Gap of a frustration-free condensate with 3 modes

N bosons with annihilators a, b, c have the Hamiltonian H/N, where H = B₁†B₁ + B₂†B₂ + B₃†B₃ + B₄†B₄ and
B₁ = a² − ab
B₂ = a² − ac
B₃ = ab − b²
B₄ = ac − bc
Bound the least nonzero level Δ as N → ∞.

All bounds are rounded outwards (lower ones down, upper ones up). The percentage width comes from the printed bounds.

H is a sum of positive terms hᵢⱼ, one for each pair of particles. On monomials in the creation operators it acts by differentiation, and is an integer matrix. Two particles: H = [[4,−1,−1,0,0], [−2,2,0,−2,0], [−2,0,2,0,−1], [0,−1,0,2,0], [0,0,−1,0,1]] on a²,ab,ac,b²,bc; and H = 0 on any other pair. So a pair term has norm at most 5.362.

Upper bounds. A condensate φ on which every B vanishes has zero energy. Move one boson to an eigenvector of the weighted sum of ∇B∇Bᵀ/|φ|². That state is an eigenstate of H/N up to an error of order 1/√N, so each nonzero eigenvalue x is at least Δ. For example, by amplitudes a:b:c,
0:0:1 has [[2,−1,0], [−1,1,0], [0,0,0]], x(x² − 3x + 1) = 0, so Δ ≤ (3 − √5)/2 ≤ 0.3820.
1:1:1 has [[4,−3,−1], [−3,3,0], [−1,0,1]]/3, x(3x² − 8x + 3) = 0, so Δ ≤ (4 − √7)/3 ≤ 0.4515.

Lower bounds. H² sums products of pair terms that coincide (≥ 0), share one particle (T) or are disjoint (R ≥ 0). If T + tR ≥ κH for n particles and some fixed t, averaging over the n-subsets of N particles gives T + tR(n − 3)/(N − 3) ≥ κH(N − 2)/(n − 2). For large N the left side is at most H², so Δ ≥ κ/(n − 2). For n = 3, κ is the least generalized eigenvalue away from the zero mode. On the class of connected states on which H acts:
a³,a²b,a²c,ab²,abc,ac²,b³,b²c,bc²: H = [[12,−2,−2,0,0,0,0,0,0], [−6,8,0,−4,−1,0,0,0,0], [−6,0,8,0,−2,−2,0,0,0], [0,−4,0,6,0,0,−6,0,0], [0,−2,−4,0,5,0,0,−4,0], [0,0,−2,0,0,4,0,0,−2], [0,0,0,−2,0,0,6,0,0], [0,0,0,0,−2,0,0,4,0], [0,0,0,0,0,−2,0,0,2]], T = [[108,−28,−28,6,5,4,0,0,0], [−84,58,12,−36,−7,0,18,2,0], [−84,12,54,0,−17,−12,0,6,2], [18,−36,0,42,2,0,−48,0,0], [30,−14,−34,4,26,4,0,−22,0], [12,0,−12,0,2,10,0,0,−6], [0,6,0,−16,0,0,30,0,0], [0,2,6,0,−11,0,0,14,0], [0,0,2,0,0,−6,0,0,4]], 14κ⁸ − 441κ⁷ + 5414κ⁶ − 33109κ⁵ + 105705κ⁴ − 162150κ³ + 70702κ² + 64883κ − 40591 = 0, κ = −0.6079
That proves nothing.

Lower bounds on Δ as n grows. Knabe's version uses only the n-particle gap ε and the pair term's norm, and the other columns are κ/(n − 2):
n | largest matrix | gap ε of H ≥ | Knabe (ε − 5.362)/(n − 2) | t = 0 | t = 1 | t = 100 | seconds
3 | 9 | 0.7368 | none | fails (≈ −0.61) | fails (≈ −0.61) | fails (≈ −0.61) | 0.01
4 | 14 | 0.9714 | none | fails (≈ −0.42) | fails (≈ −0.38) | fails (≈ −0.15) | 0.01
5 | 20 | 1.221 | none | fails (≈ −0.31) | fails (≈ −0.24) | 0.0605 | 0.02
7 | 35 | 1.817 | none | fails (≈ −0.18) | fails (≈ −0.072) | 0.277 | 0.02
10 | 65 | 2.943 | none | fails (≈ −0.092) | 0.0836 | 0.367 | 0.03
15 | 135 | 5.004 | none | fails (≈ −0.019) | 0.227 | 0.3781 | 0.09
25 | 350 | 8.877 | 0.152 | 0.0400 | 0.303 | 0.3799 | 1

So 0.3799 ≤ Δ ≤ 0.3820, a width of 0.55% of the upper bound. A worst state (uncertified) at n = 25, t = 100 has mean composition 1:3:96%, against 0:0:100% for the best condensate above.